Vibrational levels v = 0 to 6 of ⁸⁸Sr²⁹Si

The ³Σ⁻ state of ⁸⁸Sr²⁹Si, not rotating and with electron spin ignored, is modelled in cm⁻¹ on the whole line by

H = −0.936 d²/dx² + V, V = 12690y² − 100y³ − 700y⁴ − 600y⁵ + 1500y⁶, y = 1 − e⁻ˣ < 1.

Here x = 1.1(r − 2.953) for a bond length r in Å, and the reduced mass 21.793 u gives the kinetic coefficient K = 0.936. V was fitted to B3LYP/def2-TZVPP energies from 2.65 to 3.42 Å (rms error 0.4 cm⁻¹ about its unrounded minimum) and made to keep a single well outside that range; the rounded numbers define H.

Enclose the eigenvalues E₀ < … < E₆. Could a single Morse curve have these 7 levels? All claims are about this model, not about experiment.

Bounds, including derived ones and any figure marked "at least", are rounded outwards (lower ones down, upper ones up). Unless stated otherwise, widths and differences come from the printed numbers.

A lower bound on E₆ from a trial function needs one on E₇ first. The Morse curve M = 12450(y − 0.0006)² − 1 lies under V, since V − M ≈ 0.9955 + 14.94y + 240y² − 100y³ − 700y⁴ − 600y⁵ + 1500y⁶ is never negative for y ≤ 1 (Sturm's theorem). Its levels, 215.7704(v + ½) − 0.936(v + ½)² − 1, are lower bounds by the min–max principle: E₀ ≥ 106.6, E₁ ≥ 320.5, E₂ ≥ 532.5, E₃ ≥ 742.7, E₄ ≥ 951.0, E₅ ≥ 1157.4, E₆ ≥ 1361.9 and E₇ ≥ 1564.6.

As trial functions take φ_v = exp(−(115.615 − v)x − 116.16e⁻ˣ) L_v^(231.23 − 2v)(232.32e⁻ˣ), with L a Laguerre polynomial. They are the eigenfunctions of a Morse curve close to 12630(y − 0.000387)², and their mean energies ε and variances σ² are rational. Kato's inequalities, ε − σ²/(β − ε) ≤ E_v ≤ ε + σ²/(ε − α) for E_(v−1) ≤ α < ε < β ≤ E_(v+1), pass each level's best bound so far to its neighbour. Going down, the first step is 1373.95463 − 2.7357/(1564.6 − 1373.95463) for E₆. Going up from E₀ ≤ 108.7147, the first step is 324.64446 + 0.9191/215.92976 for E₁.

v | ε | σ² | lower | upper
0 | 108.71465 | 0.3895 | 108.7128 | 108.7147
1 | 324.64446 | 0.9191 | 324.6401 | 324.6488
2 | 538.53893 | 1.104 | 538.5337 | 538.5441
3 | 750.40777 | 1.012 | 750.4029 | 750.4126
4 | 960.26051 | 0.9226 | 960.2560 | 960.2650
5 | 1168.10644 | 1.294 | 1168.1001 | 1168.1127
6 | 1373.95463 | 2.7357 | 1373.9402 | 1373.9680

Lehmann's method uses all functions at once: if (H − λ)(H − 1564.6) is negative on a j-dimensional space, at least j levels lie between λ and 1564.6, and as at most 7 lie below that, E_(7−j) > λ. Take exp(−(109.615 + k)x − 116.16e⁻ˣ) for k = 0, …, N − 1, which span φ₀ to φ₆ at N = 7. With Ritz values from above, the widths for some of the levels, in parts per million of the fundamental (215.9 cm⁻¹), are as follows. The first row is the table above, and the others are taken before rounding. Only the first row's time includes optimizing the exponents.

functions | E₀ | E₁ | E₃ | E₄ | E₅ | E₆ | time
one each | 8.8 | 40 | 45 | 42 | 58 | 130 | 800 ms
N = 7 | <0.001 | <0.001 | 0.032 | 4.5 | 12 | 56 | 7 ms
N = 11 | <0.001 | <0.001 | <0.001 | 0.0015 | 0.060 | 3.0 | 10 ms
N = 15 | <0.001 | <0.001 | <0.001 | <0.001 | <0.001 | <0.001 | 10 ms

For v = 2, 3 and 4, ε is provably below E_v (by up to 0.00050), so the mean alone would have been a false upper bound. The best of these enclosures for ⁸⁸Sr²⁹Si, rounded outwards, are:

v | E_v | E_v − 2E_(v−1) + E_(v−2)
0 | [108.71299, 108.71300] | –
1 | [324.64359, 324.64360] | –
2 | [538.53895, 538.53896] | [−2.03526, −2.03522]
3 | [750.40827, 750.40828] | [−2.02606, −2.02602]
4 | [960.26057, 960.26058] | [−2.01704, −2.01700]
5 | [1168.10472, 1168.10473] | [−2.00817, −2.00813]
6 | [1373.94943, 1373.94944] | [−1.99946, −1.99942]

A Morse spectrum has equal second differences, so these levels are not one. Extrapolating it from the lowest three gives 15E₂ − 24E₁ + 10E₀ for v = 6. That lies in [1373.76775, 1373.76824], and is too low by at least 0.18 cm⁻¹.

Gaps and ratios use the printed bounds unless stated. Intermediate decimals and uncertified values are each rounded from full precision.